Zero-point energy of ¹¹⁵In¹⁴N from local energies

The ³Π state of ¹¹⁵In¹⁴N, not rotating and with electron spin ignored, is modelled in cm⁻¹ on the whole line by

H = −3.903 d²/dx² + V, V = 17290y² + 700y³ + 400y⁴, y = 1 − e⁻ˣ < 1.

Here x = 1.7(r − 2.071) for a bond length r in Å, and the reduced mass 12.482 u gives the kinetic coefficient K = 3.903. V was fitted to CCSD(T)/def2-TZVPP energies from 1.83 to 2.53 Å (rms error 3 cm⁻¹ about its unrounded minimum) and made to keep a single well outside that range; the rounded numbers define H.

Enclose the lowest eigenvalue E₀, and test the spectroscopic formulas for ¹¹⁵In¹⁴N against it. All claims are about this model, not about experiment.

Bounds, including any figure marked "at least", are rounded outwards (lower ones down, upper ones up). Slacks and percentages come from the printed numbers.

Expanding, V = 17290(x² − 0.9595x³ + 0.5457x⁴ + …). Perturbation theory then gives levels Y₀₀ + ωₑ(v + ½) − ωₑxₑ(v + ½)², with ωₑ = 2√(3.903·17290) = 519.549305, ωₑxₑ = 3.542528 and Dunham's constant Y₀₀ = 0.012709.

A Morse curve D(y − η)² has levels (2v + 1)√(KD)(1 − η) − K(v + ½)². With D = 16994.9 and η = −0.0003, V minus that curve is about −0.00153 − 10.2y + 295.1y² + 700y³ + 400y⁴, which is at least −0.087 (lowest at y = 0.016). So

E₀ ≥ √(3.903·16994.9)·1.0003 − 3.903/4 − 0.087 ≥ 256.56.

For A = d/dx + W(y), H = K A†A + U with U = V − KW² + K(1 − y)dW/dy, so E₀ ≥ min U. A linear W repeats the Morse comparison. A term wy² in W would cancel the 700y³ at w ≈ 1.35, and keeps U bounded below for |w| < √(400/3.903) = 10.1. Take

W = −0.47977 + 66.56y + 1.345y²,
U ≈ 258.8853 − 0.01178y − 6.664y² + 1.182y³ + 392.9y⁴.

U has minima 258.8572 at y = −0.093 and 258.8569 at y = 0.091, so E₀ ≥ 258.856. That removes 98% of the Morse bound's slack. It is still 0.045 under the best upper bound below, 258.9014532. In an uncertified grid solution the discarded K⟨A†A⟩ accounts for 2.0×10⁻⁵ cm⁻¹, and the rest is the mean of U above the bound.

From above, take φ = exp(−66.13x − 66.6e⁻ˣ). Integrating by parts, 133.2⟨yⁿ⁺¹⟩ = (0.94 − n)⟨yⁿ⟩ + n⟨yⁿ⁻¹⟩, so ⟨y⟩ = 0.007057, ⟨y²⟩ = 0.00750432865, ⟨y³⟩ = 4.6243×10⁻⁵ and ⟨y⁴⟩ = 0.00016830. The kinetic energy is 3.903·66.13/2, and

E₀ ≤ ⟨H⟩ ≈ 129.052695 + 129.749842 + 0.032370 + 0.067320, at most 258.90223.

The local energy Hφ/φ ≈ 259.078 − 15.6y − 21.99y² + 700y³ + 400y⁴ has variance σ² = 1.2181. Also V ≥ 17000(y + 0.0008)² − 1, which puts E₁ above 763.5. Temple's inequality, E₀ ≥ ⟨H⟩ − σ²/(E₁ − ⟨H⟩), then lowers ⟨H⟩ by 1.2181/(763.5 − 258.90223) ≈ 0.002414, to E₀ ≥ 258.89981.

Now multiply φ by a polynomial F(y). Any positive ψ gives Barta's bound E₀ ≥ min Hψ/ψ, which is the factorization with W = −ψ′/ψ; a linear program chooses F for it. Temple's bound uses the F of lowest energy (Ritz's). Each slack is the distance below 258.9014532, relative to the anharmonic shift |E₀ − ωₑ/2| = 0.873.

degree ≤ | Barta | slack | Temple | slack | Ritz (upper) | time
0 | −154.33 | 47300% | 258.89981 | 0.19% | 258.90223 | 300 ms
2 | 257.50 | 161% | 258.8999 | 0.18% | 258.90219 | 400 ms
4 | 258.78 | 14% | 258.9014483 | 0.00056% | 258.9014544 | 500 ms
6 | 258.8970 | 0.51% | 258.9014531 | 1.1×10⁻⁵% | 258.9014532 | 700 ms
8 | 258.90126 | 0.022% | 258.9014531 | 1.1×10⁻⁵% | 258.9014532 | 1.6 s

Barta's certificate for degree ≤ 6 is F = 1 + 0.009956y + 0.02339y² − 0.4302y³ − 0.518y⁴ − 0.352y⁵ + 0.27y⁶. Its local energy dips to 258.89744 at y = −0.179, 258.89708 at y = −0.019 and 258.89711 at y = 0.125, while φ has an rms width of 0.086 in y. Sturm's theorem shows that neither F nor (H − 258.897)(Fφ)/φ has a root with y ≤ 1.

Barta's bound passes Temple's for φ alone at degree 8. For ¹¹⁵In¹⁴N the best enclosure is 258.9014531 ≤ E₀ ≤ 258.9014532 cm⁻¹. Hence ωₑ/2 = 259.775 is too high by at least 0.87, ωₑ/2 − ωₑxₑ/4 = 258.8890 is too low by at least 0.012 and ωₑ/2 − ωₑxₑ/4 + Y₀₀ = 258.901730 is too high by at least 0.00027.

Gaps and ratios use the printed bounds unless stated. Intermediate decimals and uncertified values are each rounded from full precision, but the tested formulas use the printed constants. The final lower bound is the table's at degree 6, and the worked certificates are lower rungs.